The ¹I terms of f⁴ with Coulomb repulsion: a test of Hund's first rule by pair counting

Four electrons occupy the 14 states of one l = 3 shell, as in Pm³⁺, without spin–orbit coupling. They interact with the Slater–Condon parameters F₂ = 340, F₄ = 49 and F₆ = 5 cm⁻¹ (F₂ = F²/225, F₄ = F⁴/1089, F₆ = F⁶/7361.64, and F⁰ is dropped). Bound E, the lowest of the three ¹I terms, and compare it with the term that Hund's rules pick.

Bounds are rounded outwards (lower ones down, upper ones up). Gaps and percentages come from the printed numbers.

H = Σ V_λ n_λ, where n_λ counts the pairs of orbital angular momentum λ, and the V_λ for λ = 0, 1, … are
¹S: 60 F₂ + 198 F₄ + 1716 F₆ = 38682
³P: 45 F₂ + 33 F₄ − 1287 F₆ = 10482
¹D: 19 F₂ − 99 F₄ + 715 F₆ = 5184
³F: −10 F₂ − 33 F₄ − 286 F₆ = −6447
¹G: −30 F₂ + 97 F₄ + 78 F₆ = −5057
³H: −25 F₂ − 51 F₄ − 13 F₆ = −11064
¹I: 25 F₂ + 9 F₄ + F₆ = 8946
Hund's term ⁵I occurs once and contains the determinant with m = 3, 2, 1, 0 up. That has n₁ = 3/7, n₃ = 5/3 and n₅ = 82/21, so E(⁵I) = −49455.

Minimizing ⟨H⟩ over mean n_λ ≥ 0, under conditions that every state obeys, bounds E from below. Of the 6 pairs, spin 0 makes Y = n₁ + n₃ + n₅ = S(S + 1)/2 + 3·4·2/8 = 3 triplets. L = 6 fixes X = 2 n₁ + 6 n₂ + 12 n₃ + 20 n₄ + 30 n₅ + 42 n₆ at 42 + 4·2·12 = 138. So E ≥ −45285, at n₃ = 2/3, n₄ = 3 and n₅ = 7/3. The squares of the charge and spin multipoles of rank k ≤ 6 can't be negative: G_k = 4 + 2 Σ R_k n_λ ≥ 0 and G′_k = 12 + 2 (Σ_(λ odd) − 3 Σ_(λ even)) R_k n_λ ≥ 0, with the 6j symbol R_k = 7(−1)^λ{3 3 λ; 3 3 k}. With v particles unpaired (the seniority), the quasi-spin Casimir gives n₀ = (4 − v)(12 − v)/28. The levels divide into 1 with v = 2 and 2 with v = 4, so n₀ ≤ 5/7.

Each step imposes the violated condition that raises the bound most. Bounds come from the unrounded minima.
1. G₂ = 4 + (60 n₀ + 45 n₁ + 19 n₂ − 10 n₃ − 30 n₄ − 25 n₅ + 25 n₆)/30 is −7/6 there. Imposing G₂ ≥ 0 gives E ≥ −38901, at n₂ = 25/28, n₄ ≈ 2.08, n₅ = 3 and n₆ = 1/44.
Now all 12 hold. The linear program's multipliers give a certificate, in which no term after the first is negative in this sector. Using Σ n_λ = 6,
H = −38901 + 24549 n₀ + 7448 n₁ + 2394 n₃ + 6840 G₂ − 7812 (Y − 3) + 66.5 (X − 138) ≥ −38901.

The best ¹I vector in 14 determinants, with n_λ ≈ 0.04, 0.39, 0.14, 1.11, 1.85, 1.50, 0.98, gives E ≤ −18109. Its excess of 20792 over −38901 comes from the certificate's terms (multiplier times value in the unrounded state), led by 6840·2.09 for G₂ (68.8%), 7448·0.388 for n₁ (13.9%), 2394·1.11 for n₃ (12.8%) and 24549·0.0385 for n₀ (4.5%). The linear program (1 ms) leaves a gap of 66% of 31346, that vector's distance to ⁵I. For O cubic in the fermion operators, O†O + OO† ≥ 0 has no three-body part. These T1 and T2 conditions (80 ms) raise the bound to −33336 (gap 49%).
So 16119 ≤ E − E(⁵I) ≤ 31346 cm⁻¹, with the lower bound from the run with T1 and T2, whose own certificate isn't printed. The ¹I terms obey Hund's first rule, as the sum rules already show.

Lower and upper bounds on the lowest term of each of these types, measured from ⁵I:
term | how many | linear program | + T1, T2 | at most
¹S | 2 | 14943 | 21674 | 62794
¹D | 4 | 14294 | 20612 | 24747
¹F | 1 | 13646 | 19601 | 52849
¹G | 4 | 12781 | 18272 | 26445
¹H | 2 | 11701 | 17419 | 31068
¹I | 3 | 10554 | 16119 | 31346
¹K | 1 | 11485 | 16374 | 31949
¹L | 2 | 12549 | 19296 | 22106
¹N | 1 | 36736 | 36736 | 36737